An expectation value from energy bounds for a sech-type well on the line

(a) A particle on the line has H = −d²/dx² + V with V = −sech²x − 20 sech⁴x + 2 sech⁶x (ħ²/2m = 1). E₀ is its lowest energy. Enclose ⟨sech²x⟩₀, the average in the eigenstate of energy E₀.
(b) As in (a), with V = −2 sech²x − 20 sech⁴x + 2 sech⁶x.

Bounds are rounded outwards (lower ones down, upper ones up). Gaps and percentages come from the rounded numbers as printed.

(a) The ground state has no node, so work among even states. Put y = sech²x ∈ (0, 1], so that y′ = −2y tanh x, tanh²x = 1 − y and V = −y − 20y² + 2y³.

If H + λO ≥ e, then E₀ + λ⟨O⟩₀ ≥ e. With an upper bound on E₀, each sign of λ bounds ⟨O⟩₀ from one side. Here O = y. Take ψ = (1 + y)φ with φ = sech⁴x, so that ψ′/φ = (−4 − 6y) tanh x. Averaging over the normalized φ², ⟨yⁿ⁺¹⟩/⟨yⁿ⟩ = 2(n + 4)/(2n + 9), so ⟨y⟩ = 8/9, ⟨y²⟩ = 80/99, ⟨y³⟩ = 320/429, ⟨y⁴⟩ = 896/1287 and ⟨y⁵⟩ = 14336/21879. Then
  norm = ⟨1 + 2y + y²⟩ = 1 + 16/9 + 80/99 = 355/99
  kinetic = ⟨16 + 32y − 12y² − 36y³⟩ = 16 + 256/9 − 320/33 − 3840/143 = 10160/1287
  potential = ⟨−y − 22y² − 39y³ − 16y⁴ + 2y⁵⟩ = −8/9 − 160/9 − 320/11 − 14336/1287 + 28672/21879 = −139992/2431
and E₀ ≤ (10160/1287 − 139992/2431)/(355/99) < −13.857. That decimal is used below.

For real W(x), integrating ‖ψ′ + Wψ‖² by parts gives H = A†A + U, with A = d/dx + W and U = V + W′ − W². As A†A ≥ 0, H ≥ inf U, and a number lies under U if the difference can be written with no negative term.

With λ = 3, V becomes 2y − 20y² + 2y³. For W = (10/3 + 3y/2) tanh x,
  W′ = y/3 + 9y²/2 and W² = 100/9 − 10y/9 − 31y²/4 − 9y³/4
  U = −100/9 + 31y/9 − 31y²/4 + 17y³/4
  U + 56/5 = 4/45 + 31y/9 − 31y²/4 + 17y³/4 = (17/4)y(y − 31/34)² + (4/45 − 217y/2448) ≥ 0
so H + 3O ≥ −56/5 = −11.2. Hence ⟨O⟩₀ ≥ (−56/5 + 13.857)/3 = 2657/3000 > 0.885.

With λ = −3, V becomes −4y − 20y² + 2y³. For W = (121/30 + 41y/30) tanh x,
  W′ = 13y/10 + 41y²/10 and W² = 14641/900 − 1573y/300 − 2747y²/300 − 1681y³/900
  U = −14641/900 + 763y/300 − 2023y²/300 + 3481y³/900
  U + 1663/100 = (y − 11/12)²(1877/5400 + 3481y/900) + (54547/777600 − 2999y/43200) ≥ 0
so H − 3O ≥ −1663/100 = −16.63. Hence ⟨O⟩₀ ≤ (−1663/100 + 13.857)/(−3) = 2773/3000 < 0.925.

So 0.885 ≤ ⟨sech²x⟩₀ ≤ 0.925, a gap of 34% of the observable's standard deviation (0.118). Numerically (uncertified) ⟨sech²x⟩₀ ≈ 0.9064. On the same scale the lower bound misses it by 18%, and the upper by 16%.

(b) Put y = sech²x ∈ (0, 1], so that y′ = −2y tanh x, tanh²x = 1 − y and V = −2y − 20y² + 2y³.

Take ψ = (1 + 3y/2)φ with φ = sech⁴x, so that ψ′/φ = (−4 − 9y) tanh x. Averaging over the normalized φ², ⟨yⁿ⁺¹⟩/⟨yⁿ⟩ = 2(n + 4)/(2n + 9), so ⟨y⟩ = 8/9, ⟨y²⟩ = 80/99, ⟨y³⟩ = 320/429, ⟨y⁴⟩ = 896/1287 and ⟨y⁵⟩ = 14336/21879. Then
  norm = ⟨1 + 3y + 9y²/4⟩ = 1 + 8/3 + 20/11 = 181/33
  kinetic = ⟨16 + 56y + 9y² − 81y³⟩ = 16 + 448/9 + 80/11 − 8640/143 = 16256/1287
  potential = ⟨−2y − 26y² − 125y³/2 − 39y⁴ + 9y⁵/2⟩ = −16/9 − 2080/99 − 20000/429 − 896/33 + 7168/2431 = −20688/221
and E₀ ≤ (16256/1287 − 20688/221)/(181/33) < −14.764. That decimal is used below.

With λ = 3, V becomes y − 20y² + 2y³. For W = (69/20 + 3y/2) tanh x,
  W′ = 9y/20 + 9y²/2 and W² = 4761/400 − 621y/400 − 81y²/10 − 9y³/4
  U = −4761/400 + 1201y/400 − 37y²/5 + 17y³/4
  U + 121/10 = 79/400 + 1201y/400 − 37y²/5 + 17y³/4 = (y − 9/10)²(39/160 + 17y/4) + (1/160)(y − 1/10)² ≥ 0
so H + 3O ≥ −121/10 = −12.1. Hence ⟨O⟩₀ ≥ (−121/10 + 14.764)/3 = 111/125 = 0.888.

With λ = −3, V becomes −5y − 20y² + 2y³. For W = (167/40 + 13y/10) tanh x,
  W′ = 63y/40 + 39y²/10 and W² = 27889/1600 − 10521y/1600 − 1833y²/200 − 169y³/100
  U = −27889/1600 + 5041y/1600 − 1387y²/200 + 369y³/100
  U + 3507/200 = (y − 19/20)²(19/250 + 369y/100) + (7157/200000 − 22y/625) ≥ 0
so H − 3O ≥ −3507/200 = −17.535. Hence ⟨O⟩₀ ≤ (−3507/200 + 14.764)/(−3) = 2771/3000 < 0.924.

So 0.888 ≤ ⟨sech²x⟩₀ ≤ 0.924, a gap of 31% of the observable's standard deviation (0.116). Numerically (uncertified) ⟨sech²x⟩₀ ≈ 0.9082. On the same scale the lower bound misses it by 17%, and the upper by 14%.